Ground-state bootstrap of two coupled Kerr oscillators with two-photon driving

Bosonic modes a and b have, with no cut-off on the number of quanta,
  H = a†²a² − 2a†a − (a†² + a²) + 2b†²b² − 4b†b + (a†b + b†a) − 0.5(a†b† + ab).
Bound its lowest eigenvalue E₀ on both sides.

Bounds, including derived ones, are rounded outwards (lower ones down, upper ones up). Widths, growth factors and percentages come from the printed numbers, and keep two significant digits.

Means are taken in a ground state, averaged over (a, b) → (−a, −b) and complex conjugation, so they are real. The equations of motion are
  [a, H] = 2a†a² − 2a† − 2a − 0.5b† + b
  [b, H] = 4b†b² − 0.5a† + a − 4b
Stationarity, ⟨[O, H]⟩ = 0, gives
  O = a²: 4⟨a†a³⟩ − 2⟨a²⟩ − 4⟨a†a⟩ + 2⟨ab⟩ − ⟨b†a⟩ − 2 = 0
  O = a†b: −2⟨a†b†a²⟩ + 4⟨b†²ab⟩ − 0.5⟨a²⟩ + ⟨a†a⟩ + 2⟨ab⟩ − 2⟨b†a⟩ + 0.5⟨b²⟩ − ⟨b†b⟩ = 0
  O = ab: 2⟨a†a²b⟩ + 4⟨b†ab²⟩ + ⟨a²⟩ − 0.5⟨a†a⟩ − 6⟨ab⟩ − 2⟨b†a⟩ + ⟨b²⟩ − 0.5⟨b†b⟩ − 0.5 = 0
  O = b²: 8⟨b†b³⟩ + 2⟨ab⟩ − ⟨b†a⟩ − 4⟨b²⟩ = 0
No operator lowers the ground energy, so ⟨O†[H, O]⟩ ≥ 0:
  O = a: −2⟨a†²a²⟩ + 2⟨a²⟩ + 2⟨a†a⟩ + 0.5⟨ab⟩ − ⟨b†a⟩ ≥ 0
  O = a†: 2⟨a†²a²⟩ − 2⟨a²⟩ + 2⟨a†a⟩ − 0.5⟨ab⟩ + ⟨b†a⟩ − 2 ≥ 0
  O = b: −4⟨b†²b²⟩ + 0.5⟨ab⟩ − ⟨b†a⟩ + 4⟨b†b⟩ ≥ 0
  O = b†: 4⟨b†²b²⟩ − 0.5⟨ab⟩ + ⟨b†a⟩ + 4⟨b†b⟩ − 4 ≥ 0
  O = a†a: 4⟨a²⟩ + 0.5⟨ab⟩ − ⟨b†a⟩ ≥ 0
  O = a†b: 2⟨a†²b†a²b⟩ − 4⟨a†b†²ab²⟩ + 0.5⟨a†a²b⟩ − ⟨a†b†a²⟩ − 2⟨b†a²b⟩ + 6⟨a†b†ab⟩ − 0.5⟨b†ab²⟩ + ⟨b†²ab⟩ − 4⟨b†²b²⟩ + ⟨ab⟩ − ⟨b†a⟩ + 2⟨b†b⟩ ≥ 0

For a short certificate, H equals −11.4 + v†Gv, where the positive pivots of G's Gaussian elimination show that it is a sum of squares:
  v = (ab, a², b†b, b†a, a†b, a†a, 1), G = [0.135, 0.249, 0, 0, −0.0089, 0.0106, −0.5; 0.249, 0.526, 0.0089, −0.0106, 0, 0, −1; 0, 0.0089, 2, 0.235, −0.235, −0.1398, −3.0257; 0, −0.0106, 0.235, 0.0932, 0, −0.1785, 0.195; −0.0089, 0, −0.235, 0, 0.0514, −0.0705, 0.6405; 0.0106, 0, −0.1398, −0.1785, −0.0705, 0.474, −1.2836; −0.5, −1, −3.0257, 0.195, 0.6405, −1.2836, 11.4], pivots ≈ 0.14, 0.067, 2.0, 0.064, 0.0038, 0.027, 0.15
So E₀ ≥ −11.4. With squares only, the optimum has ⟨(b†b − 1)(b†b − 2)⟩ = −0.016, which no whole number of quanta allows. Imposing the sign of such products, near the mean numbers that diagonalization gives for the Kerr modes and their total, closes 0.37% of its distance from the best upper bound found below.

By themselves, squares O†O with O above degree 2 add nothing, since their leading terms can't cancel. They count in the rows that impose both ⟨O†O⟩ ≥ 0 and ⟨O†[H, O]⟩ ≥ 0, which do not use the products. The table has the least and greatest ⟨H⟩ that the constraints allow, for all O up to a degree, from exactly checked semidefinite duals. The width between them is relative to 2.38, the best upper bound's gain over the best coherent state, whose energy is about −7.507.

constraints | free moments | lower | upper | width | seconds
squares only | 25 | −10.2643 | none | — | 0.03
squares and such products | 25 | −10.2629 | none | — | 0.08
both, degree 2 | 35 | −10.24 | −2.93 | 3.1 | 0.1
both, degree 3 | 76 | −10.10 | −8.93 | 0.49 | 0.6
both, degree 4 | 138 | −9.8912 | −9.835 | 0.024 | 4
both, degree 5 | 225 | −9.88957247 | −9.88940 | 7.2×10⁻⁵ | 57

A trial state with 30 oscillator states a mode gives E₀ ≤ −9.88957246. With constraints left out at degree 4, each bound's distance from the opposite end of the best interval, [−9.88957247, −9.88957246], grows by the factor in brackets:

restriction | lower | upper
O above degree 2 only annihilates | −10.14 (×150) | −4.49 (×99)
O above degree 2 has at most one creation operator | −9.985 (×59) | −7.67 (×41)
no O above degree 2 mixes modes | −10.03 (×86) | −7.92 (×36)
⟨O†[H, O]⟩ ≥ 0 only to degree 3, stationarity kept | −9.8948 (×3.2) | −9.78 (×2.0)
⟨O†O⟩ only to degree 3 | −9.983 (×57) | −9.71 (×3.3)

With ⟨H⟩ at most the trial state's energy, the constraints bound other means, beside uncertified values.

mean of | certified at degree 4 | an optimum with squares only
a†a | [2.351, 2.427] | 2.34
b†b | [1.679, 1.727] | 1.64
a†²a² | [4.43, 4.65] | 4.16
a†² + a² | [3.581, 3.615] | 3.57
a†b + b†a | [−3.233, −3.146] | −2.88
a†b† + ab | [−1.862, −1.820] | −1.46
a†b†ab | [3.66, 3.90] | 3.59

The best coherent state, rounded to a = 1.5 and b = −1.1, gives E₀ ≤ −7.499. On the Fock states |1, 3⟩, |2, 2⟩, |3, 1⟩, |4, 2⟩, |5, 1⟩,
  H = [−2, √6, 0, 0, 0; √6, −6, √6, −2√3, 0; 0, √6, −4, −√2, −2√5; 0, −2√3, −√2, 0, √10; 0, 0, −2√5, √10, 6],
and the vector (−0.33, 1, −0.55, 0.36, −0.23) gives E₀ ≤ −9.41. The ratio ⟨a†²a²⟩/⟨a†a⟩² is in [0.752, 0.842], so the number distribution is narrower than Poisson's. The covariance of a†a and b†b is negative, in [−0.54, −0.04].